Contact forces on a line: energy bounds for AAABC with masses 1 : 6 : 1

Particles on a continuous line, at zero total momentum, have H = Σpᵢ²/2mᵢ − Σgᵢⱼ δ(xᵢ − xⱼ), with ħ = 1, masses m_A = 1, m_B = 6 and m_C = 1, and couplings g_AA = 2, g_AB = 3, g_AC = 3 and g_BC = 1. Like particles are bosons. Bound the bottom E of the spectrum of AAABC, and test its stability.

Bounds given as decimals are rounded outwards (lower ones down, upper ones up), and decimal values of ε down. Percentages come from the printed numbers.

Pairs. If the kinetic energy is shared out as Σaᵢⱼpᵢⱼ², with pᵢⱼ conjugate to xᵢ − xⱼ, each attractive pair contributes at least −g²/4a. With μ the reduced mass, the naive a = 1/(8μ) drops the pairs' overall motion, and Hall and Post's a = (mᵢ + mⱼ)/(2μΣm) does not. Their optimized version also mixes spectators' momenta into each pᵢⱼ (particles are numbered alphabetically). Percentages are gaps to the best upper bound, relative to its size.
The attractive pairs AA, AB, AC and BC get a = (1/4, 7/48, 1/4, 7/48) and E ≥ 3 × (−4) + 3 × (−108/7) + 3 × (−9) − 12/7 = −87 (113%), or a = (1/5, 49/120, 1/5, 49/120) and E ≥ 3 × (−5) + 3 × (−270/49) + 3 × (−45/4) − 30/49 = −1845/28 (61%). With p₁₂ = (p₁ − p₂)/2, p₁₄ = (p₁ − p₄)/2 − (2/7)(p₂ + p₃) − (3/14)p₅, p₁₅ = (p₁ − p₅)/2 + (1/22)p₄ and p₄₅ = (p₄ − p₅)/2 + (1/4)(p₁ + p₂ + p₃), the shares can be a = (0.2567, 0.3285, 0.4186, 0.1291), rounded down, and E ≥ −50.30 (23%).

Orderings. Cut space into the orderings of the particles, and split each contact's g into shares y and y′ for the two orderings that meet there. In one ordering, give the particles numbers u that step up by y from left to right. Completing the squares |∂ᵢΨ + 2mᵢuᵢΨ|², with Σmu shifted to 0, absorbs those shares and leaves the energy ε = −2[Σmu² − (Σmu)²/Σm], so E ≥ min ε. One choice is y = g/2. Another is Barta's, 2mᵢuᵢ = −∂ᵢ ln ψ for ψ = exp(−Σκᵢⱼ|xᵢ − xⱼ|) with κ = μg, and then ε is ψ's local energy. Mirror images are counted together.
Here κ = 1 (AA), 18/7 (AB), 3/2 (AC) and 6/7 (BC).
ordering | ε for y = g/2 | 2mu from ψ | its ε
AAABC | −161/5 | −85/14, −57/14, −29/14, 48/7, 75/14 | −4619/98
AAACB | −809/20 | −85/14, −57/14, −29/14, 51/14, 60/7 | −4079/98
AABAC | −789/20 | −85/14, −57/14, 12/7, 43/14, 75/14 | −4511/98
AABCA | −501/20 | −85/14, −57/14, 12/7, 33/14, 85/14 | −4721/98
AACAB | −1629/20 | −85/14, −57/14, 9/14, 13/14, 60/7 | −3281/98
AACBA | −139/5 | −85/14, −57/14, 9/14, 24/7, 85/14 | −4541/98
ABAAC | −901/20 | −85/14, −24/7, 15/14, 43/14, 75/14 | −3827/98
ABACA | −225/4 | −85/14, −24/7, 15/14, 33/14, 85/14 | −4037/98
ACAAB | −1461/20 | −85/14, −33/14, −15/14, 13/14, 60/7 | −2777/98
BAAAC | −241/4 | −60/7, −13/14, 15/14, 43/14, 75/14 | −2567/98
Halving is limited by AACAB, where u = (0, 1, 5/2, 4, 11/2) and E ≥ −2[819/4 − (81/2)²/10] = −1629/20 (100%). Barta's choice is limited by AABCA, and gives E ≥ −4721/98 (18%).

Best shares. Maximizing min ε, with y + y′ ≥ g at each contact, is a convex problem, whose solution is rounded here. The last column compares its multipliers with the orderings' probabilities in the best one-term trial state, each rounded so that they add up to 1.
ordering | y | ε | probability
AAABC | 1, 1, 1.54, 1.65 | −41.03 | 0.109 / 0.098
AAACB | 1, 1, 2.5, −0.65 | −41.10 | 0.052 / 0.055
AABAC | 1, 1.87, 1.46, 1.14 | −41.16 | 0.152 / 0.135
AABCA | 1, 1.94, 0.88, 1.86 | −41.07 | 0.141 / 0.125
AACAB | 1, 1.96, 0.5, 0.69 | −41.22 | 0.056 / 0.066
AACBA | 1, 2.2, 0.12, 2.31 | −41.14 | 0.116 / 0.109
ABAAC | 2.21, 1.13, 1, 1.32 | −41.16 | 0.130 / 0.133
ABACA | 2.27, 1.06, 0.8, 1.68 | −41.03 | 0.125 / 0.124
ACAAB | 1.53, 1.04, 1, 0.73 | −41.22 | 0.059 / 0.075
BAAAC | 0.79, 1, 1, 1.47 | −40.98 | 0.060 / 0.080
So E ≥ −41.22, and with six decimals in y, E ≥ −41.11 (0.71%, 0.1 s).

Upper bounds. The state exp(−Σ c × gap between neighbours) is continuous if each rate c depends only on the two groups that the gap separates, and an ordering then has weight Π1/c, as does its mirror image.
Barta's ψ has c = 85/14 (A|AABC), 60/7 (B|AAAC), 75/14 (C|AAAB), 71/7 (AA|ABC), 19/2 (AB|AAC), 59/7 (AC|AAB) and 171/14 (BC|AAA), and the weighted mean of its ε gives E ≤ −40.26. Rates (5.9, 9.8, 5.5, 9.9, 10, 8.7, 12) give −40.63, and a sum of six such terms gives −40.82 (9.2 s).

Result. The same method bounds the fragments, whose energies are the break-up thresholds. For the whole cluster, −41.11 ≤ E ≤ −40.82. The thresholds obey E(AAAB) ≥ −22.72, E(AABC) ≥ −21.63, E(AAAC) ≥ −15.87 and E(AAB) + E(AC) ≥ −13.35, and the rest are no lower than the last, so AAABC is stable by at least 18.